6 bosons with linear attraction and Coulomb repulsion in 3D

In the 3D continuum (ħ = 1), 6 bosons have H = Σ pᵢ²/2 + Σ (1/(4rᵢⱼ) + rᵢⱼ), with 15 pairs. Bound the lowest energy E at zero total momentum.

Final and intermediate bounds are rounded outwards (lower ones down, upper ones up), with their coefficients rounded in the safe direction. Gaps come from the printed numbers.

1. Hall and Post's identity. At zero total momentum Σ pᵢ² = Σ (pᵢ − pⱼ)²/6, so H is 1/3 of a sum over pairs of h = −∇² + 3/(4r) + 3r.

2. A Coulomb envelope. Positive powers of r are convex in 1/r, so they lie above their tangents, and −∇² − g/r ≥ −g²/(2ℓ + 2)² at angular momentum ℓ.
Touching at r = 0.97, h ≥ −∇² + 5.82 − 2.0727/r ≥ 5.82 − 2.0727²/4 ≥ 4.7459.
So E ≥ 5·4.7459 ≥ 23.729.

3. Local energies. If φu > 0 and Q = r(h − ε)(φu)/φ ≥ 0, then h ≥ ε at that angular momentum, by Barta's inequality. The polynomial u is the series solution of Q = 0, cut off and rounded down.
ε = 5.0, φ = exp(−1.5r): Q = −ru″ − (2 − 3r)u′ + (3.75 − 7.25r + 3r²)u.
Then u = 1 + 1.8r gives Q ≥ 0.15 + 4.9r − 10.1r² + 5.4r³ ≥ 0, as 10.1² ≤ 4·4.9·5.4.
ε = 5.3, φ = exp(−2r): Q = −ru″ − (2 − 4r)u′ + (4.75 − 9.3r + 3r²)u.
Then u = 1 + 2.3r + 1.8r² gives Q ≥ 0.15 + 0.025r + 4.56r² − 9.84r³ + 5.4r⁴ ≥ 0, as 9.84² ≤ 4·4.56·5.4.
ε = 5.56, φ = exp(−2.6r): Q = −ru″ − (2 − 5.2r)u′ + (5.95 − 12.32r + 3r²)u.
Then u = 1 + 2.975r + 3.475r² + 1.930r³ gives Q ≥ 0.00125r + 0.00425r² + 7.7045r³ − 13.353r⁴ + 5.79r⁵ ≥ 0, as 13.353² ≤ 4·7.7045·5.79.
ε = 5.690, φ = exp(−3.7r): Q = −ru″ − (2 − 7.4r)u′ + (8.15 − 19.38r + 3r²)u.
Then u = 1 + 4.075r + 7.331r² + 7.689r³ + 5.175r⁴ + 2.277r⁵ + 0.6090r⁶ gives Q ≥ 0.00025r + 0.00495r² + 0.01137r³ + 0.02643r⁴ + 0.00405r⁵ + 3.3996r⁶ − 4.9715r⁷ + 1.827r⁸ ≥ 0, as 4.9715² ≤ 4·3.3996·1.827.
The first polynomial gives E ≥ 5·5.0 = 25, and the last E ≥ 5·5.690 = 28.45.

4. A trial state. With all 6 in exp(−r²/2), the relative motion has the oscillator energy 15/2, half of it kinetic, and Σ⟨1/rᵢⱼ⟩ = 15·√(2/π) ≤ 11.969 and Σ⟨rᵢⱼ⟩ = 15·2√(2/π) ≤ 23.937.

5. The upper bound. Stretching that state by t gives ⟨H⟩ ≤ 15/(4t²) + 2.9923/t + 23.937t. At t = 0.74, E ≤ 28.606.

Result: 28.45 ≤ E ≤ 28.606. Relative to the trial state's kinetic energy, (15/4)/0.74² ≈ 6.85, the gaps are 71.2% (Coulomb envelope), 52.6% (first polynomial) and 2.3% (last polynomial). The pair's numerical solution, which guided each ε, would give 28.587 (uncertified).

Second case. 6 bosons have H = Σ pᵢ²/2 + Σ (1/(2rᵢⱼ) + rᵢⱼ), with 15 pairs.

1. Hall and Post's identity. At zero total momentum Σ pᵢ² = Σ (pᵢ − pⱼ)²/6, so H is 1/3 of a sum over pairs of h = −∇² + 3/(2r) + 3r.

2. A Coulomb envelope.
Touching at r = 1.06, h ≥ −∇² + 6.36 − 1.8708/r ≥ 6.36 − 1.8708²/4 ≥ 5.4850.
So E ≥ 5·5.4850 = 27.425.

3. Local energies.
ε = 5.9, φ = exp(−1.5r): Q = −ru″ − (2 − 3r)u′ + (4.5 − 8.15r + 3r²)u.
Then u = 1 + 2.25r gives Q ≥ 8.725r − 15.34r² + 6.75r³ ≥ 0, as 15.34² ≤ 4·8.725·6.75.
ε = 6.1, φ = exp(−2r): Q = −ru″ − (2 − 4r)u′ + (5.5 − 10.1r + 3r²)u.
Then u = 1 + 2.75r + 2.67r² gives Q ≥ 0.005r + 11.27r² − 18.72r³ + 8.01r⁴ ≥ 0, as 18.72² ≤ 4·11.27·8.01.
ε = 6.25, φ = exp(−2.4r): Q = −ru″ − (2 − 4.8r)u′ + (6.3 − 12.01r + 3r²)u.
Then u = 1 + 3.15r + 3.82r² + 2.15r³ gives Q ≥ 0.035r + 0.1065r² + 8.076r³ − 14.37r⁴ + 6.45r⁵ ≥ 0, as 14.37² ≤ 4·8.076·6.45.
ε = 6.35, φ = exp(−3r): Q = −ru″ − (2 − 6r)u′ + (7.5 − 15.35r + 3r²)u.
Then u = 1 + 3.75r + 5.87r² + 4.99r³ + 2.41r⁴ gives Q ≥ 0.055r + 0.0225r² + 0.1905r³ + 16.92r⁴ − 22.03r⁵ + 7.23r⁶ ≥ 0, as 22.03² ≤ 4·16.92·7.23.
The first polynomial gives E ≥ 5·5.9 = 29.5, and the last E ≥ 5·6.35 = 31.75.

4. A trial state. As in the last case.

5. The upper bound. Stretching that state by t gives ⟨H⟩ ≤ 15/(4t²) + 5.9845/t + 23.937t. At t = 0.8, E ≤ 32.490.

Result: 31.75 ≤ E ≤ 32.490. Relative to the trial state's kinetic energy, (15/4)/0.8² ≈ 5.86, the gaps are 86.4% (Coulomb envelope), 51.0% (first polynomial) and 12.6% (last polynomial). The pair's numerical solution would give 32.427 (uncertified).